Handy–Bessis bounds for the potential 0.5/r + 2r² (four dimensions, ℓ = 0)

A particle in four dimensions has H = p² + V(r), with V = 0.5/r + 2r² and ħ = 2m = 1. Its angular momentum is ℓ = 0. Bound the lowest level of this sector, E₀.

Bounds, including derived ones, are rounded outwards (lower ones down, upper ones up). Widths and widening factors come from the printed numbers.

The reduced radial function u obeys −u″ + Uu = Eu, with U = 0.75r⁻² + 0.5r⁻¹ + 2r², and vanishes at the origin like r^(3/2). The lowest state has no node, so μₜ = ∫rᵗ Gu dr, with G = r^(3/2), are the moments of a positive measure. For a test function Gh, (H − E)Gh = GR with
  R = −h″ − 3r⁻¹h′ + (2r² + 0.5r⁻¹ − E)h.
At E = E₀, ∫GRu dr = 0. Taking h = rᵗ gives
  2μₜ₊₂ − Eμₜ + 0.5μₜ₋₁ − t(t + 2)μₜ₋₂ = 0
With μ₀ = 1, in terms of E, μ₁ and μ₋₁,
  μ₂ = 0.5E − 0.25μ₋₁
  μ₃ = −0.25 + 0.5Eμ₁ + 1.5μ₋₁
  μ₄ = 4 + 0.25E² − 0.25μ₁ − 0.125Eμ₋₁
  μ₅ = (−4E + 120μ₁ + 4E²μ₁ + μ₋₁ + 12Eμ₋₁)/16

Their Hankel matrix must be positive, also when weighted by r⁻¹. For instance,
  μ₂ − μ₁² = 0.5E − 0.25μ₋₁ − μ₁² ≥ 0
  μ₁μ₃ − μ₂² = (−4E² − 4μ₁ + 4Eμ₋₁ + 8Eμ₁² + 24μ₁μ₋₁ − μ₋₁²)/16 ≥ 0
Where that fails, some h has R > 0, which the integral above forbids at E₀. At E = 5,
  h = r² − 5r + 6.6
  h′ = 2r − 5
  h″ = 2
  R = 2r⁴ − 10r³ + 8.2r² + 25.5r − 43.5 + 18.3r⁻¹
R is positive for r > 0, with minimum 0.44 at r ≈ 0.927. As h > 0 too, the local energy E + R/h exceeds E, and E₀ > 5 (Barta).
At E = 8,
  h = r⁴ − 7r³ + 15r² − 5r − 10
  h′ = 4r³ − 21r² + 30r − 5
  h″ = 12r² − 42r + 30
  R = 2r⁶ − 14r⁵ + 22r⁴ + 46.5r³ − 167.5r² + 152.5r − 42.5 + 10r⁻¹
R is positive for r > 0, with minimum 0.24 at r ≈ 1.68. Here h changes sign at r ≈ 2.00. Kept only where h < 0, so that hR < 0, the test function is a trial state of energy below E, so E₀ < 8.
The table has the best bounds found as more moments are used, each with an exactly checked h. Diagonalization guides the search for E. The interval's width is relative to the first excitation energy in this sector, E₁ − E₀ ≈ 5.59.

moments up to | matrix size | E₀ | width | seconds
r² | 2 | ≥ 1.4 | — | 0.02
r⁴ | 3 | ≥ 5.3 | — | 0.02
r⁶ | 4 | [5.4, 7.3] | 0.34 | 0.03
r⁸ | 5 | [5.96, 6.34] | 0.068 | 0.04
r¹⁰ | 6 | [6.162, 6.25] | 0.016 | 0.04
r¹² | 7 | [6.162, 6.181] | 0.0034 | 0.05
r¹⁴ | 8 | [6.1743, 6.1773] | 5.4×10⁻⁴ | 0.06
r¹⁶ | 9 | [6.17573, 6.17615] | 7.5×10⁻⁵ | 0.08
r²⁰ | 11 | [6.175813, 6.175829] | 2.9×10⁻⁶ | 0.1
r²⁴ | 13 | [6.17581973, 6.17582013] | 7.2×10⁻⁸ | 0.2

With moments up to r⁸: leaving out the matrix weighted by r⁻¹ widens the interval to [2.8, 10.3], by a factor of 20. Any positive factor may multiply both the measure and the test function, which changes the recursion. With moments up to r⁸, and factors scaled to the diagonalized state's size:

factor | E₀ | width
exp(−0.7r) | [6.140, 6.39] | 0.045
exp(−2r) | [6.10, 6.200] | 0.018
exp(−4r) | [6.06, 6.195] | 0.024
exp(−0.3r²) | [6.1722, 6.209] | 0.0066
exp(−0.7r²) | [6.17571, 6.17588] | 3.0×10⁻⁵
exp(−2r²) | ≤ 6.67 | —

With the factor exp(−0.7r²),
  R = −h″ + (2.8r − 3r⁻¹)h′ + (0.04r² + 5.6 + 0.5r⁻¹ − E)h
  0.04μₜ₊₂ + [2.8(t + 2) − E]μₜ + 0.5μₜ₋₁ − t(t + 2)μₜ₋₂ = 0
At E = 6.1,
  h = r² + 300r + 4000
  h′ = 2r + 300
  h″ = 2
  R = 0.04r⁴ + 12r³ + 165.1r² + 690.5r − 1858 + 1100r⁻¹
R is positive for r > 0, with minimum 110 at r ≈ 1.02. Also h > 0, so E₀ > 6.1.
At E = 6.21,
  h = r² − 4r − 23
  h′ = 2r − 4
  h″ = 2
  R = 0.04r⁴ − 0.16r³ + 4.07r² − 8.26r + 4.03 + 0.5r⁻¹
R is positive for r > 0, with minimum 0.17 at r ≈ 1.11. Here h changes sign at r ≈ 7.20, so E₀ < 6.21.

moments up to | E₀ with this factor | width | seconds
r² | ≥ 6.00 | — | 0.02
r⁴ | [6.12, 6.198] | 0.014 | 0.04
r⁶ | [6.1741, 6.1769] | 5.0×10⁻⁴ | 0.04
r⁸ | [6.17571, 6.17588] | 3.0×10⁻⁵ | 0.04
r¹⁰ | [6.175812, 6.1758235] | 2.1×10⁻⁶ | 0.05
r¹² | [6.1758195, 6.17582029] | 1.4×10⁻⁷ | 0.06

Together, these bounds put E₀ in [6.17581973, 6.17582013].

Perturbation theory about the Coulomb potential −6/r, whose lowest state is r^(3/2) exp(−2r), multiplies that state by 1 + h₁ + h₂ + …, with
  h₁ = (104r − 15r² − 8r³)/48
  h₂ = (182495r² − 63800r³ − 22660r⁴ + 5952r⁵ + 1280r⁶)/92160
Its partial sums, of the terms as rounded, compare with the best bounds on E₀ as follows.

order | energy term | sum | (sum − nearer bound)/(E₁ − E₀)
0 and 1 | 43/6 ≈ 7.167 | 7.167 | 0.18
2 | −4051/2304 ≈ −1.758 | 5.409 | −0.14
3 | 91885/49152 ≈ 1.869 | 7.278 | 0.20
4 | ≈ −7.455 | −0.177 | −1.1
5 | ≈ 73.085 | 72.908 | 12

Let E* be the lowest level for ℓ = 1. With test functions r^(5/2) exp(−0.7r²) h,
  R = −h″ + (2.8r − 5r⁻¹)h′ + (0.04r² + 8.4 + 0.5r⁻¹ − E)h
  0.04μₜ₊₂ + [2.8(t + 3) − E]μₜ + 0.5μₜ₋₁ − t(t + 4)μₜ₋₂ = 0
  μ₂ = −210 + 25E − 12.5μ₋₁
  μ₃ = −12.5 − 280μ₁ + 25Eμ₁ + 125μ₋₁
  μ₄ = 73800 − 14000E + 625E² − 12.5μ₁ + 4375μ₋₁ − 312.5Eμ₋₁
At E = 8.83,
  h = r² + 200r + 6000
  h′ = 2r + 200
  h″ = 2
  R = 0.04r⁴ + 8r³ + 245.17r² + 474.5r − 2492 + 2000r⁻¹
R is positive for r > 0, with minimum 95 at r ≈ 1.31. Also h > 0, so E* > 8.83.
At E = 8.895,
  h = r² − 4r − 39
  h′ = 2r − 4
  h″ = 2
  R = 0.04r⁴ − 0.16r³ + 3.545r² − 8.72r + 5.305 + 0.5r⁻¹
R is positive for r > 0, with minimum 0.10 at r ≈ 1.34. Here h changes sign at r ≈ 8.56, so E* < 8.895.
Moments up to r¹² put E* in [8.87774277, 8.87774292], and E* − E₀ in [2.70192264, 2.70192319].